Ground-state bootstrap of two coupled Kerr oscillators with one-photon driving

Bosonic modes a and b have, with no cut-off on the number of quanta,
  H = a†²a² + a†a − 0.5(a† + a) + b†²b² + b†b − 0.5(b† + b) + 0.25(a†²b + b†a²) + 0.25(a†b† + ab).
Bound its lowest eigenvalue E₀ on both sides.

Bounds, including derived ones, are rounded outwards (lower ones down, upper ones up). Widths and growth factors come from the printed numbers, and keep two significant digits.

Means are taken in a ground state, averaged over complex conjugation, so they are real. The equations of motion are
  [a, H] = 2a†a² + 0.5a†b + a + 0.25b† − 0.5
  [b, H] = 2b†b² + 0.25a² + 0.25a† + b − 0.5
Stationarity, ⟨[O, H]⟩ = 0, gives
  O = a: 2⟨a†a²⟩ + 0.5⟨b†a⟩ + ⟨a⟩ + 0.25⟨b⟩ − 0.5 = 0
  O = b: 2⟨b†b²⟩ + 0.25⟨a²⟩ + 0.25⟨a⟩ + ⟨b⟩ − 0.5 = 0
  O = a²: 4⟨a†a³⟩ + ⟨a†ab⟩ + 4⟨a²⟩ + 0.5⟨b†a⟩ − ⟨a⟩ + 0.5⟨b⟩ = 0
  O = a†b: −2⟨a†b†a²⟩ + 2⟨b†²ab⟩ + 0.25⟨a†a²⟩ − 0.5⟨b†ab⟩ + 0.25⟨a²⟩ − 0.25⟨b²⟩ − 0.5⟨a⟩ + 0.5⟨b⟩ = 0
  O = ab: 2⟨a†a²b⟩ + 2⟨b†ab²⟩ + 0.25⟨a³⟩ + 0.5⟨b†²a⟩ + 0.25⟨a†a⟩ + 2⟨ab⟩ + 0.25⟨b†b⟩ − 0.5⟨a⟩ − 0.5⟨b⟩ + 0.25 = 0
No operator lowers the ground energy, so ⟨O†[H, O]⟩ ≥ 0:
  O = a: −2⟨a†²a²⟩ − 0.5⟨b†a²⟩ − ⟨a†a⟩ − 0.25⟨ab⟩ + 0.5⟨a⟩ ≥ 0
  O = a†: 2⟨a†²a²⟩ + 0.5⟨b†a²⟩ + 5⟨a†a⟩ + 0.25⟨ab⟩ − 0.5⟨a⟩ + 1 ≥ 0
  O = b: −2⟨b†²b²⟩ − 0.25⟨b†a²⟩ − 0.25⟨ab⟩ − ⟨b†b⟩ + 0.5⟨b⟩ ≥ 0
  O = b†: 2⟨b†²b²⟩ + 0.25⟨b†a²⟩ + 0.25⟨ab⟩ + 5⟨b†b⟩ − 0.5⟨b⟩ + 1 ≥ 0
  O = a†a: −⟨b†a²⟩ − 0.25⟨ab⟩ + 0.5⟨a⟩ ≥ 0
  O = a†b: 2⟨a†²b†a²b⟩ − 2⟨a†b†²ab²⟩ − 0.25⟨a†b†a³⟩ + 0.5⟨b†²a²b⟩ − 0.25⟨a†a²b⟩ + 4⟨a†b†ab⟩ + 0.25⟨b†ab²⟩ − 2⟨b†²b²⟩ − 0.25⟨b†a²⟩ + 0.5⟨a†ab⟩ − 0.5⟨b†ab⟩ − 0.5⟨ab⟩ + 0.5⟨b⟩ ≥ 0

For a short certificate, H equals −0.41 + v†Gv, where the positive pivots of G's Gaussian elimination show that it is a sum of squares:
  v = (b², a², b, a, b†, a†, 1), G = [1, 0, 0, 0, 0, 0, −0.061; 0, 1, 0.25, 0, 0, 0, −0.0981; 0, 0.25, 0.9782, −0.0216, 0.061, 0.1208, −0.4181; 0, 0, −0.0216, 0.97341, 0.1292, 0.0981, −0.405; 0, 0, 0.061, 0.1292, 0.0218, 0.0216, −0.0819; 0, 0, 0.1208, 0.0981, 0.0216, 0.02659, −0.095; −0.061, −0.0981, −0.4181, −0.405, −0.0819, −0.095, 0.36161], pivots ≈ 1.0, 1.0, 0.92, 0.97, 1.9×10⁻⁴, 1.8×10⁻⁴, 0.0026
So E₀ ≥ −0.41.

By themselves, squares O†O with O above degree 2 add nothing, since their leading terms can't cancel. They count in the rows that impose both ⟨O†O⟩ ≥ 0 and ⟨O†[H, O]⟩ ≥ 0. The table has the least and greatest ⟨H⟩ that the constraints allow, for all O up to a degree, from exactly checked semidefinite duals. The width between them is relative to 0.0445, the best upper bound's gain over the best coherent state, whose energy is about −0.3469.

constraints | free moments | lower | upper | width | seconds
squares only | 37 | −0.39164 | none | — | 0.06
both, degree 2 | 55 | −0.39164 | −0.3883 | 0.075 | 0.2
both, degree 3 | 126 | −0.391443272 | −0.3914418 | 3.3×10⁻⁵ | 3
both, degree 4 | 236 | −0.3914432457 | −0.3914432456 | 2.2×10⁻⁹ | 38

A trial state with 30 oscillator states a mode gives E₀ ≤ −0.3914432456. With constraints left out at degree 3, each bound's distance from the opposite end of the best interval, [−0.3914432457, −0.3914432456], grows by the factor in brackets:

restriction | lower | upper
O above degree 2 only annihilates | −0.3914463 (×120) | −0.391410 (×23)
O above degree 2 has at most one creation operator | −0.39144414 (×34) | −0.391415 (×20)
no O above degree 2 mixes modes | −0.3914473 (×150) | −0.391423 (×14)
⟨O†[H, O]⟩ ≥ 0 only to degree 2, stationarity kept | −0.391443330 (×3.2) | −0.391416 (×19)
⟨O†O⟩ only to degree 2 | −0.391488 (×1700) | −0.391396 (×33)

With ⟨H⟩ at most the trial state's energy, the constraints bound other means, beside uncertified values.

mean of | certified at degree 3 | an optimum with squares only
a†a | [0.12412, 0.12413] | 0.12
b†b | [0.13636, 0.13637] | 0.14
a†²a² | [0.002216, 0.002217] | 0.0022
a† + a | [0.65154, 0.65155] | 0.65
a†² + a² | [0.03655, 0.03656] | 0.036
a†b + b†a | [0.25778, 0.25779] | 0.26
a†b† + ab | [0.04719, 0.04721] | 0.046
a†b†ab | [0.003666, 0.003669] | 0.0051

The best coherent state, rounded to a = 0.3 and b = 0.3, gives E₀ ≤ −0.3453. On the Fock states |0, 0⟩, |0, 1⟩, |0, 2⟩, |1, 0⟩, |1, 1⟩,
  H = [0, −0.5, 0, −0.5, 0.25; −0.5, 1, −0.5√2, 0, −0.5; 0, −0.5√2, 4, 0, 0; −0.5, 0, 0, 1, −0.5; 0.25, −0.5, 0, −0.5, 2],
and the vector (1, 0.42, 0.07, 0.38, 0.06) gives E₀ ≤ −0.3851. The ratio ⟨a†²a²⟩/⟨a†a⟩² is in [0.1438, 0.1440], so the number distribution is narrower than Poisson's. The variance of a + a† is in [0.8602, 0.8604], below the vacuum's 1. The covariance of a†a and b†b is negative, in [−0.01327, −0.01325].